Relaxation rate of a birth–death process with pairwise autocatalysis

A count n = 0, 1, 2, … rises by one at rate b(n) = 1 + 0.1n(n − 1) (inflow + pairwise autocatalysis) and falls by one at rate d(n) = 0.2n(n − 1) + 4 min(n, 1) (pairwise competition + service). Bound the generator's gap Δ, with no cut-off on n.

Bounds are rounded outwards (lower ones down, upper ones up), and the constant B in Hardy's inequality is rounded up. Percentages come from the printed bounds.

For any observable f, the differences f(n+1) − f(n) decay under a tridiagonal matrix whose row n is −d(n), a(n) = b(n) + d(n+1), −b(n+1). Constants drop out, so its lowest level is Δ. A positive trial vector with successive ratios v(n) gives Chen's Barta-type bound Δ ≥ inf κ(n), κ = a(n) − d(n)/v(n−1) − b(n+1)v(n).
With v = 1, κ = 0.2n for n ≥ 1, and runs 4, 0.2, 0.4, 0.6, 0.8, 1, …. Its least value is at n = 1, so Δ ≥ 1/5.
With v = 7/4, κ = (3n² + 11n + 270)/280 for n ≥ 1, and runs 3.25, 71/70, 38/35, 33/28, 1.29, 10/7, …. Its least value is at n = 1, so Δ ≥ 71/70.

From π(n+1)/π(n) = b(n)/d(n+1), the equilibrium π runs 0.755, 0.189, 0.043, 0.0099, 0.0025, …, with median 0. Hardy's inequality gives Δ ≥ 1/(4B), where B is the largest product of a tail's probability and the resistance Σ1/(πb) between it and the median. From the unrounded π, the largest is 0.0563 × 6.62 for n ≥ 2. So Δ ≥ 1/(4 × 0.373) ≥ 0.670.

To force κ ≥ x, take p(n) = b(n+1)v(n) from the pivots p(n) = a(n) − x − b(n)d(n)/p(n−1):
n | b | d | a | p at x = 1.76, rounded down | at 1.77, up
0 | 1 | 0 | 5 | 3.24 | 3.23
1 | 1 | 4 | 5.4 | 2.405 | 2.392
2 | 1.2 | 4.4 | 6.4 | 2.444 | 2.423
3 | 1.6 | 5.2 | 8 | 2.835 | 2.797
4 | 2.2 | 6.4 | 10.2 | 3.473 | 3.397
5 | 3 | 8 | 13 | 4.329 | 4.165
6 | 4 | 10 | 16.4 | 5.399 | 5.027
7 | 5.2 | 12.4 | 20.4 | 6.697 | 5.804
8 | 6.6 | 15.2 | 25 | 8.26 | 5.946
9 | 8.2 | 18.4 | 30.2 | – | 3.055
10 | 10 | 22 | 36 | – | −37.78
As p(8) ≥ b(9), continue with v = 1. Then κ(9 + j) − 1.76 ≥ 0.2j + 0.04 ≥ 0, so Δ ≥ 1.76. The pivot −37.78 shows that a finite block has a level at or below 1.77, so Δ ≤ 1.77.

The same two tests, with x optimized:
pivots kept | tail v | Δ ≥ | Δ ≤ | width over the best upper bound | seconds
3 | 14/9 | 1.23 | 2.48 | 71% | 0.02
5 | 4/3 | 1.666 | 1.98 | 18% | 0.02
8 | 21/20 | 1.7576 | 1.797 | 2.2% | 0.02
11 | 1 | 1.76114 | 1.7666 | 0.31% | 0.03
14 | 1 | 1.76152 | 1.76223 | 0.040% | 0.03
16 | 1 | 1.76158 | 1.76176 | 0.010% | 0.02
19 | 1 | 1.76159 | 1.76162 | 0.0017% | 0.02

So 1.76159 ≤ Δ ≤ 1.76162, a width of 0.0017% of the upper bound. Hardy reaches 38% of that bound, and v = 7/4 reaches 58%. The test function n has ⟨b⟩/Var n ≈ 1.02/0.417, about 1.39 times that bound (uncertified).